Sobolev-type inequalities for a Coulomb-plus-cubic potential in two dimensions

(a) A particle in two dimensions has H = −∇² + V with V = r³ − 6/r (ħ²/2m = 1). E₀ is its lowest energy with angular momentum ℓ = 1. Bound E₀ from below by integrals over the classically allowed region.
(b) As in (a), with ℓ = 2.
(c) As in (a), with ℓ = 3.

Bounds are rounded outwards (lower ones down, upper ones up), and integrals are rounded up. Gaps and percentages come from the rounded numbers as printed.

(a) Writing ψ = re^(iθ)f(r) makes f a radial function in 4 dimensions, with ∇²f = f″ + 3f′/r and weight r³.

On the line, a well −v binds with energy at most κ², where κ^(2p − 1) = Cₚ∫vᵖ, C₁ = 1/2, C₂ = 3/16 and C₃ = 5/36 (Keller's sharp form of Sobolev's inequality). In the variable ln r, H ≥ μ says that the well r²(μ − V) binds with κ ≤ 1. V increases, so for μ = V(R) it is enough that Cₚ∫r^(2p − 1)(μ − V)ᵖ dr over (0, R) is at most 1.

With r = Rs, μ − V = a(1 − s³) + b(1/s − 1), where a = R³ and b = 6/R. Let Iₚ = ∫r^(2p − 1)(μ − V)ᵖ over (0, R).

I₁ = R²(3a/10 + b/2) = 3R⁵/10 + 3R. At R = 0.65, with each term rounded up, that is at most 0.035 + 1.95 = 1.985, within the allowed 2, so E₀ ≥ 0.65³ − 6/0.65 > −8.957.

I₂ = R⁴(9a²/140 + 5ab/42 + b²/12) = 9R¹⁰/140 + 5R⁶/7 + 3R². At R = 1.1, with each term rounded up, that is at most 0.167 + 1.266 + 3.63 = 5.063, within the allowed 16/3, so E₀ ≥ 1.1³ − 6/1.1 > −4.124.

I₃ = R⁶(a³/60 + 13a²b/330 + 4ab²/105 + b³/60) = R¹⁵/60 + 13R¹¹/55 + 48R⁷/35 + 18R³/5. At R = 1.05, with each term rounded up, that is at most 0.035 + 0.405 + 1.93 + 4.168 = 6.538, within the allowed 36/5, so E₀ ≥ 1.05³ − 6/1.05 > −4.557.

Upper bound. The mean energy of any trial state is at least E₀. The state f = e^(−ar) has ⟨rⁿ⁺¹⟩/⟨rⁿ⟩ = (n + 4)/(2a), and kinetic energy a². So ⟨H⟩ = a² + 15/a³ − 4a, which has a minimum near a = 2.54, and a = 5/2 gives E₀ ≤ 25/4 + 24/25 − 10 = −279/100 = −2.79.

A more flexible state does better. Take f = (1 + 3r)φ with φ = e^(−7r/2), so that f′/φ = −21r/2 − 1/2. Averaging over the normalized φ², ⟨rⁿ⁺¹⟩/⟨rⁿ⟩ = (n + 4)/7, so ⟨1/r⟩ = 7/3, ⟨r⟩ = 4/7, ⟨r²⟩ = 20/49, ⟨r³⟩ = 120/343, ⟨r⁴⟩ = 120/343 and ⟨r⁵⟩ = 960/2401. Then
  norm = ⟨9r² + 6r + 1⟩ = 180/49 + 24/7 + 1 = 397/49
  kinetic = ⟨441r²/4 + 21r/2 + 1/4⟩ = 45 + 6 + 1/4 = 205/4
  potential = ⟨9r⁵ + 6r⁴ + r³ − 54r − 36 − 6/r⟩ = 8640/2401 + 720/343 + 120/343 − 216/7 − 36 − 14 = −179618/2401
and E₀ ≤ (205/4 − 179618/2401)/(397/49) < −2.907.

So −4.124 ≤ E₀ ≤ −2.907, a gap of 20% of the kinetic energy (6.02). Numerically (uncertified) E₀ ≈ −2.9507. On the same scale the lower bounds −8.957, −4.124 and −4.557 miss it by 100%, 19% and 27%, and the upper bounds −2.790 and −2.907 by 2.7% and 0.73%.

(b) Writing ψ = r²e^(2iθ)f(r) makes f a radial function in 6 dimensions, with ∇²f = f″ + 5f′/r and weight r⁵.

In the variable ln r, H ≥ μ says that the well r²(μ − V) binds with κ ≤ 2. V increases, so for μ = V(R) it is enough that Cₚ∫r^(2p − 1)(μ − V)ᵖ dr over (0, R) is at most 2^(2p − 1).

With r = Rs, μ − V = a(1 − s³) + b(1/s − 1), where a = R³ and b = 6/R.

I₁ = R²(3a/10 + b/2) = 3R⁵/10 + 3R. At R = 1.1, with each term rounded up, that is at most 0.484 + 3.3 = 3.784, within the allowed 4, so E₀ ≥ 1.1³ − 6/1.1 > −4.13.

I₂ = R⁴(9a²/140 + 5ab/42 + b²/12) = 9R¹⁰/140 + 5R⁶/7 + 3R². At R = 1.72, with each term rounded up, that is at most 14.57 + 18.5 + 8.88 = 41.95, within the allowed 128/3, so E₀ ≥ 1.72³ − 6/1.72 > 1.60.

I₃ = R⁶(a³/60 + 13a²b/330 + 4ab²/105 + b³/60) = R¹⁵/60 + 13R¹¹/55 + 48R⁷/35 + 18R³/5. At R = 1.72, with each term rounded up, that is at most 56.9 + 92.2 + 61.1 + 18.4 = 228.6, within the allowed 1152/5, so E₀ ≥ 1.72³ − 6/1.72 > 1.60.

Upper bound. The state f = e^(−a²r²/2) has ⟨rⁿ⁺²⟩/⟨rⁿ⟩ = (n + 6)/(2a²) and ⟨r⟩ = 15√π/(16a), and kinetic energy 3a². So ⟨H⟩ = 3a² + 105√π/(32a³) − 9√π·a/4, which has a minimum near a = 1.41, and a = 7/5 gives E₀ ≤ 147/25 + 1875√π/1568 − 63√π/20 < 2.42.

So 1.60 ≤ E₀ ≤ 2.42, a gap of 14% of the kinetic energy (6.03). Numerically (uncertified) E₀ ≈ 2.370. On the same scale the lower bounds −4.13, 1.60 and 1.60 miss it by 108%, 13% and 13%, and the upper by 0.83%.

(c) Writing ψ = r³e^(3iθ)f(r) makes f a radial function in 8 dimensions, with ∇²f = f″ + 7f′/r and weight r⁷.

In the variable ln r, H ≥ μ says that the well r²(μ − V) binds with κ ≤ 3. V increases, so for μ = V(R) it is enough that Cₚ∫r^(2p − 1)(μ − V)ᵖ dr over (0, R) is at most 3^(2p − 1).

With r = Rs, μ − V = a(1 − s³) + b(1/s − 1), where a = R³ and b = 6/R.

I₁ = R²(3a/10 + b/2) = 3R⁵/10 + 3R. At R = 1.4, with each term rounded up, that is at most 1.614 + 4.2 = 5.814, within the allowed 6, so E₀ ≥ 1.4³ − 6/1.4 = −1349/875 > −1.542.

I₂ = R⁴(9a²/140 + 5ab/42 + b²/12) = 9R¹⁰/140 + 5R⁶/7 + 3R². At R = 2.035, with each term rounded up, that is at most 78.3 + 50.8 + 12.5 = 141.6, within the allowed 144, so E₀ ≥ 2.035³ − 6/2.035 > 5.478.

I₃ = R⁶(a³/60 + 13a²b/330 + 4ab²/105 + b³/60) = R¹⁵/60 + 13R¹¹/55 + 48R⁷/35 + 18R³/5. At R = 2.055, with each term rounded up, that is at most 821 + 653 + 213 + 32 = 1719, within the allowed 8748/5, so E₀ ≥ 2.055³ − 6/2.055 > 5.758.

Upper bound. The state f = e^(−a²r²/2) has ⟨rⁿ⁺²⟩/⟨rⁿ⟩ = (n + 8)/(2a²) and ⟨r⟩ = 35√π/(32a), and kinetic energy 4a². So ⟨H⟩ = 4a² + 315√π/(64a³) − 15√π·a/8, which has a minimum near a = 1.36, and a = 11/8 gives E₀ ≤ 121/16 + 2520√π/1331 − 165√π/64 < 6.349.

So 5.758 ≤ E₀ ≤ 6.349, a gap of 7.9% of the kinetic energy (7.45). Numerically (uncertified) E₀ ≈ 6.3392. On the same scale the lower bounds −1.542, 5.478 and 5.758 miss it by 106%, 12% and 7.8%, and the upper by 0.13%.